Sturmian bounds for LiH₅⁷⁺ as a piece of the square lattice

Nuclei 1–6, of charges 3, 1, 1, 1, 1, 1, are fixed in the xy plane at (0,0), (0,1), (1,1), (2,0), (2,1) and (3,1), in units of 0.5. An electron in ℝ³, at distances r₁, …, r₆ from them, has H = −½Δ − 3/r₁ − 1/r₂ − … − 1/r₆ in atomic units. We enclose its ground energy E.

Bounds are rounded outwards (lower ones down, upper ones up), and the ratios Mv/v up for E's lower bound and down for its upper one. Gaps and percentages of −E come from the printed bounds.

The point group is Cs, and no two sites are equivalent. The table gives the distances Rᵢⱼ, the potential of the other charges Zⱼ, and ⟨H⟩ (rounded up) in each nucleus's own 1s orbital. Distances, overlaps and matrices are shown rounded, but used unrounded.
site | to 1 | to 2 | to 3 | to 4 | to 5 | to 6 | Σ Zⱼ/Rᵢⱼ | 1s energy
1 | 0 | 0.5 | 0.707 | 1 | 1.12 | 1.58 | 5.94 | −10.1
2 | 0.5 | 0 | 0.5 | 1.12 | 1 | 1.5 | 10.6 | −6.09
3 | 0.707 | 0.5 | 0 | 0.707 | 0.5 | 1 | 10.7 | −6.33
4 | 1 | 1.12 | 0.707 | 0 | 0.5 | 0.707 | 8.72 | −5.93
5 | 1.12 | 1 | 0.5 | 0.5 | 0 | 0.5 | 9.68 | −5.99
6 | 1.58 | 1.5 | 1 | 0.707 | 0.5 | 0 | 6.98 | −5.22
Site 1 gives E ≤ −10.1, and merging all 8 units of charge gives E ≥ −32.

In the inner product of −½Δ + k²/2, k/rᵢ = Σₙ Pᵢₙ/n, where Pᵢₙ projects on the n² Sturmians of shell n about site i (hydrogen orbitals, all with exponent k). So H ≥ −k²/2 exactly when K = Σ ZᵢPᵢₙ/n is at most k (Birman–Schwinger). Past shell N, replacing 1/n by 1/(N+1) raises K and gives a lower bound on E, while replacing it by 0 gives an upper bound. As Σₙ Pᵢₙ = 1, either leaves a finite matrix.

For N = 1, K ≤ 4 + ½Σ ZᵢPᵢ₁, and that sum's nonzero eigenvalues are those of Mᵢⱼ = S(Rᵢⱼ)Zⱼ, with the overlap S(R) = (1+kR)e^(−kR). For a positive v, the top one lies between the least and greatest (Mv)ᵢ/vᵢ (Collatz–Wielandt). At k = 5.6, S(0.5) = 0.231, S(0.707) = 0.095, S(1) = 0.024, S(1.12) = 0.014, S(1.5) = 0.0021 and S(1.58) = 0.0014. Here are M and a v:
M | 1 | 2 | 3 | 4 | 5 | 6 | v | Mv/v
1 | 3 | 0.231 | 0.095 | 0.024 | 0.014 | 0.001 | 2 | 3.183
2 | 0.693 | 1 | 0.231 | 0.014 | 0.024 | 0.002 | 1 | 2.658
3 | 0.284 | 0.231 | 1 | 0.095 | 0.231 | 0.024 | 1 | 2.149
4 | 0.073 | 0.014 | 0.095 | 1 | 0.231 | 0.095 | 1 | 1.581
5 | 0.042 | 0.024 | 0.231 | 0.231 | 1 | 0.231 | 1 | 1.801
6 | 0.004 | 0.002 | 0.024 | 0.095 | 0.231 | 1 | 1 | 1.361
So K ≤ 4 + 3.183/2 ≤ 5.6, and E ≥ −15.68.
For the upper bound, K ≥ Σ ZᵢPᵢ₁. At k = 3.5, S(0.5) = 0.478, S(0.707) = 0.292, S(1) = 0.136, S(1.12) = 0.098, S(1.5) = 0.033 and S(1.58) = 0.026. Here are M and a v:
M | 1 | 2 | 3 | 4 | 5 | 6 | v | Mv/v
1 | 3 | 0.478 | 0.292 | 0.136 | 0.098 | 0.026 | 8 | 3.506
2 | 1.434 | 1 | 0.478 | 0.098 | 0.136 | 0.033 | 5 | 3.776
3 | 0.877 | 0.478 | 1 | 0.292 | 0.478 | 0.136 | 4 | 3.771
4 | 0.408 | 0.098 | 0.292 | 1 | 0.478 | 0.292 | 2 | 4.085
5 | 0.294 | 0.136 | 0.478 | 0.478 | 1 | 0.478 | 2 | 4.190
6 | 0.077 | 0.033 | 0.136 | 0.292 | 0.478 | 1 | 1 | 3.867
So K reaches 3.506 ≥ 3.5, and E ≤ −6.125.

More shells, with k tuned, give these bounds in interval arithmetic. Only functions invariant under Cs are needed, as the ground state is positive.
N | functions | tail 8/(N+1) | lower | upper | gap/(−E) | time
1 | 6 | 4 | −15.5 | −6.3 | 86% | 30 ms
2 | 24 | 8/3 | −12.2 | −8.5 | 34% | 20 ms
3 | 60 | 2 | −11.3 | −9.8 | 14% | 20 ms
4 | 120 | 8/5 | −10.97 | −10.30 | 6.2% | 40 ms
6 | 336 | 8/7 | −10.83 | −10.61 | 2.1% | 0.1 s
8 | 720 | 8/9 | −10.786 | −10.692 | 0.88% | 0.5 s
11 | 1716 | 2/3 | −10.767 | −10.727 | 0.37% | 3.4 s
From N = 6 to 11 the gap falls like N^−2.8. The upper bound passes site 1's −10.1 by N = 4. An uncertified Ritz calculation in 303 Gaussians gives −10.751.

A cut only misprices the weight beyond it. Here, uncertified, are the N = 11 trial state's weights ⟨Pᵢₙ⟩ in percent, the Gaussians' ⟨1/rᵢ⟩ = −∂E/∂Zᵢ, and the same derivative of the N = 2 lower bound.
site | n=1 | 2 | 3 | 4 | 5 | 6 | n>6 | ⟨1/rᵢ⟩ | at N=2
1 | 70.7 | 22.1 | 5.5 | 1.1 | 0.3 | 0.1 | 0.2 | 2.82 | 3.99
2 | 32.4 | 47.5 | 13.2 | 2.7 | 1.4 | 0.8 | 2.0 | 2.05 | 2.31
3 | 25.8 | 40.0 | 21.7 | 5.0 | 2.7 | 1.3 | 3.5 | 1.83 | 1.89
4 | 6.4 | 22.0 | 33.5 | 20.7 | 6.3 | 3.9 | 7.2 | 1.20 | 1.51
5 | 6.8 | 19.8 | 30.4 | 21.8 | 7.9 | 4.4 | 8.9 | 1.17 | 1.50
6 | 0.8 | 4.9 | 14.9 | 24.9 | 22.7 | 11.1 | 20.7 | 0.760 | 1.41
So ⟨−½Δ⟩ ≈ −10.75 + 3×2.82 + 2.05 + 1.83 + 1.20 + 1.17 + 0.760 ≈ 4.7. Cutting only some sites from 8 shells to 2 drops the lower bound from −10.79 to −11.22 for {6} (4.0% of −E), −11.01 for {5} (2.1%), −10.98 for {4} (1.8%), −10.87 for {3} (0.75%), −10.83 for {2} (0.37%) and −10.81 for {1} (0.19%).

Changing the charge of {1}, at N = 8:
charge | E
0.75 | [−6.6011, −6.5932]
1.5 | [−7.617, −7.604]
2.25 | [−8.945, −8.912]
3 | [−10.786, −10.692]
3.75 | [−13.26, −13.03]
4.5 | [−16.35, −15.94]
E is concave in it, with slope −⟨1/r₁⟩. So the chords from 3 to 2.25 and 3.75 prove 2.3 ≤ ⟨1/r₁⟩ ≤ 3.43.